Ranking 5 shapes of H₅⁴⁺

Shape I: Sites 1–5 are fixed at (0,1,1), (1,0,1), (1,1,0), (2,2,0) and (3,2,1), in units of 1.8/√2.
Shape II: Sites 1–5 are fixed at (0,2,1), (1,1,0), (2,0,1), (3,1,2) and (4,2,1), in units of 1.8/√3.
Shape III: Sites 1–5 are fixed at (0,1,1), (1,0,2), (2,1,1), (3,0,0) and (3,2,2), in units of 1.8/√3.
Shape IV: Sites 1–5 are fixed at (0,1,1), (1,0,1), (2,1,1), (2,2,0) and (3,2,1), in units of 1.8/√2.
Shape V: Sites 1–5 are fixed at (0,0,0), (0,2,0), (1,1,1), (2,2,0) and (3,3,1), in units of 1.8/√3.
Each site holds a proton. An electron in ℝ³ has H = −½Δ − Σ Zᵢ/rᵢ in atomic units, Zᵢ being the 5 charges and rᵢ its distances to them. How do I, II, III, IV and V rank by the ground energy E, and by E + U with the nuclear repulsion U?

Bounds are rounded outwards (lower ones down, upper ones up). Differences and the percentage come from the printed bounds.

First, each one's point group, its repulsion, and the upper bound from an atomic orbital exp(−Zᵢrᵢ) on the best site:
I (C₁): U = 5/1.8 + 3/√9.72 + 1/3.6 + 1/√16.2 is in [4.2662, 4.2663]. Site 3 feels the potential 3/1.8 + 1/3.12 ≈ 1.99, and gives E ≤ −2.35.
II (C₂): U = 4/1.8 + 3/√8.64 + 2/√11.88 + 1/√17.28 is in [4.0636, 4.0637]. Site 3 feels the potential 2/1.8 + 2/2.94 ≈ 1.79, and gives E ≤ −2.19.
III (Cs): U = 4/1.8 + 1/√4.32 + 3/√8.64 + 2/√11.88 is in [4.3042, 4.3043]. Site 3 feels the potential 3/1.8 + 1/2.08 ≈ 2.15, and gives E ≤ −2.49.
IV (C₁): U = 5/1.8 + 1/√6.48 + 2/√9.72 + 1/3.6 + 1/√16.2 is in [4.3383, 4.3384]. Site 3 feels the potential 3/1.8 + 1/2.55 ≈ 2.06, and gives E ≤ −2.42.
V (C₁): U = 4/1.8 + 2/√4.32 + 2/√8.64 + 1/√11.88 + 1/√20.52 is in [4.3757, 4.3758]. Site 3 feels the potential 3/1.8 + 1/2.94 ≈ 2.01, and gives E ≤ −2.37.

By Lieb's monotonicity theorem, E can't fall if none of the 10 distances shrinks. No matching of equal nuclei does that for any two of I, II, III, IV and V.

Write E = −k²/2. Relative to −½Δ + k²/2, each k/rᵢ has the eigenvalue 1/n on the nth shell of Sturmians (hydrogen orbitals with exponent k) about its site. Raising these to 1/(N+1) past shell N can only strengthen the attraction, and dropping them only weaken it, so finite matrices enclose E (Birman–Schwinger). The table has these enclosures, and how many of the 10 pairs they order.
N | I | II | III | IV | V | by E | by E+U | time
2 | [−3.08, −1.78] | [−3.01, −1.67] | [−3.07, −1.81] | [−3.09, −1.80] | [−3.10, −1.86] | 0 | 0 | 0.2 s
4 | [−2.65, −2.44] | [−2.54, −2.33] | [−2.70, −2.57] | [−2.67, −2.49] | [−2.72, −2.54] | 1 | 0 | 0.2 s
6 | [−2.608, −2.568] | [−2.497, −2.459] | [−2.671, −2.644] | [−2.635, −2.602] | [−2.690, −2.656] | 8 | 7 | 0.7 s
9 | [−2.599, −2.587] | [−2.488, −2.476] | [−2.6642, −2.6552] | [−2.628, −2.617] | [−2.6817, −2.6720] | 10 | 10 | 6.4 s

With the best bounds above, the differences in E are III − V in [0.007, 0.027], IV − III in [0.027, 0.048], I − IV in [0.018, 0.041] and II − I in [0.099, 0.123]. So V < III < IV < I < II. The widest enclosure is 6.5% of the least difference between V and II, 0.184. Despite a smaller U, III binds the electron better than IV. The single orbitals wrongly put III below V and IV below V. The differences in E + U are III − II in [0.052, 0.074], I − III in [0.018, 0.040], V − I in [0.014, 0.037] and IV − V in [0.006, 0.028]. So II < III < I < V < IV. III beats I and V beats IV in spite of more repulsion.